Bounds from concavity in the ionic t–V model on a chain with four-rings, hexagons and four sites per cell at n = 1/2

Spinless fermions move on an infinite one-dimensional lattice with sites A, B, C and D in each cell. Each cell's bonds, with the far end's cell offset in brackets, are of three types:
  α: A–B, C–D
  β: A–C, B–D
  γ: B–D(1), C–A(1)
Each site has three bonds.

  H = Σ_bonds [−t T_ij + V q_i q_j] + Σ_sites ε q_i,

with T_ij = c†_i c_j + h.c. and q_i = n_i − ½. Here t = 1 and V = −1; ε = 2 on A and D; ε = −2 on B and C. There are n = 1/2 fermions per site, or 2 per cell, and e is the ground-state energy per site. What do energy bounds at other values of V prove about w = ⟨∂H/∂V⟩ per site, in any ground state at V = −1?

Bounds on e and w are rounded outwards (lower ones down, upper ones up), and a tiny safety margin can shift even round values. Gaps come from the printed numbers.

Here w = 0.5⟨q_i q_j on α bonds⟩ + 0.5⟨q_i q_j on β bonds⟩ + 0.5⟨q_i q_j on γ bonds⟩, averaged over equivalent terms. The ground state at V = −1 is a trial state at any other V, so e(V) ≤ e(−1) + (V + 1)w. A lower bound at a larger V therefore limits w from below, and one at a smaller V from above.

Lower bounds come from Anderson's argument. In a symmetry-averaged state equivalent terms have equal means, so one cell of H − μ Σ q_i has the same mean as any cluster operator h with the same total coefficient for each type of term. That mean is at least the lowest level of h over all particle numbers. The equivalent sites are A ~ D and B ~ C. The coefficients are optimized on the sites A0 B0 C0 D0 A1 D1, and then on A0 B0 C0 D0 A1 B1 C1 D1 A2 B2 C2 D2 A3, in 4 s a point. Sites are named by position, so B1 is site B of cell 1. Upper bounds are from matrix-product states of bond dimension up to 56. The gap between the two is given relative to the energy that the upper bound gains over uncorrelated sites, filled at random so as to minimize just the on-site terms.

At V = −1, with sites numbered from 1 as listed, the coefficients on six sites, at μ = 0.95, round to
  h = −2(T_12 + T_34)/2 − 2(T_13 + T_24)/2 − 2(T_26 + T_35)/2 − 2(q_1 q_2 + q_3 q_4)/2 − 2(q_1 q_3 + q_2 q_4)/2 − 2(q_2 q_6 + q_3 q_5)/2 + 1.45(q_1 + q_4)/2 + 0.65(q_5 + q_6)/2 − 5.9(q_2 + q_3)/2.
With 0, 1, 2, … fermions the lowest levels are about 0.40, −2.25, −4.250, −4.250, −4.251, −4.11, −3.40. The proved minimum gives e ≥ −4.2510/4 ≥ −1.0628. A separate certificate, not shown, has less rounded coefficients, and its own minimum over all particle numbers gives −1.0626.

At V = −2, the coefficients on six sites, at μ = 0.17, round to
  h = −2(T_12 + T_34)/2 − 2(T_13 + T_24)/2 − 2(T_26 + T_35)/2 − 4(q_1 q_2 + q_3 q_4)/2 − 4(q_1 q_3 + q_2 q_4)/2 − 4(q_2 q_6 + q_3 q_5)/2 + 2.37(q_1 + q_4)/2 + 1.29(q_5 + q_6)/2 − 4.34(q_2 + q_3)/2.
The levels are about −2.66, −3.31, −3.594, −3.45, −3.590, −3.588, −3.34. The proved minimum gives e ≥ −3.5939/4 ≥ −0.8985. A separate certificate with less rounded coefficients gives −0.8983.

The table's other lower bounds, including all those on 13 sites, come from separate certificates that are not shown. Unless stated otherwise, what follows uses the better lower bound in each row.
V | lower bound, 6 sites | lower bound, 13 sites | upper bound | uncorrelated sites | gap
−4 | −1.5001 | −1.5001 | – | – | –
−3 | −1.1251 | −1.1251 | – | – | –
−2 | −0.8983 | −0.8724 | −0.8699 | −0.2500 | 0.40%
−1.5 | −0.9664 | −0.9515 | – | – | –
−1 | −1.0626 | −1.0509 | −1.0482 | −0.6250 | 0.64%
−0.75 | −1.1182 | −1.1075 | – | – | –
−0.5 | −1.1781 | −1.1683 | −1.1661 | −0.8125 | 0.62%
−0.25 | −1.2419 | −1.2328 | – | – | –
0 | −1.3091 | −1.3009 | – | – | –

The chords from V = −1 are:
  to −4: w ≤ (−1.0482 + 1.5001)/3 ≤ 0.151
  to −3: w ≤ (−1.0482 + 1.1251)/2 ≤ 0.039
  to −2: w ≤ (−1.0482 + 0.8724) ≤ −0.175
  to −1.5: w ≤ (−1.0482 + 0.9515)/0.5 ≤ −0.193
  to −0.75: w ≥ (−1.1075 + 1.0482)/0.25 ≥ −0.238
  to −0.5: w ≥ (−1.1683 + 1.0482)/0.5 ≥ −0.241
  to −0.25: w ≥ (−1.2328 + 1.0482)/0.75 ≥ −0.247
  to 0: w ≥ (−1.3009 + 1.0482) ≥ −0.253
So −0.238 ≤ w ≤ −0.193, from V = −0.75 and −1.5. The trial state has −0.218 (uncertified). With six sites the range is −0.259 to −0.163.

At V = −2 the best chords go to −1.5 and −3: w ≥ (−0.9515 + 0.8699)/0.5 ≥ −0.164 and w ≤ (−0.8699 + 1.1251) ≤ 0.256, against −0.136 in the trial state.
At V = −0.5 the best chords go to −0.25 and −0.75: w ≥ (−1.2328 + 1.1661)/0.25 ≥ −0.267 and w ≤ (−1.1661 + 1.1075)/0.25 ≤ −0.234, against −0.252 in the trial state.
Thus w falls by at least 0.07 from V = −2 to −0.5. Concavity also fills in the table: e(−0.875) is at least the average of −1.0509 and −1.1075, so at least −1.0792, and at most −1.0482 + 0.125 × (−0.193) ≤ −1.0723.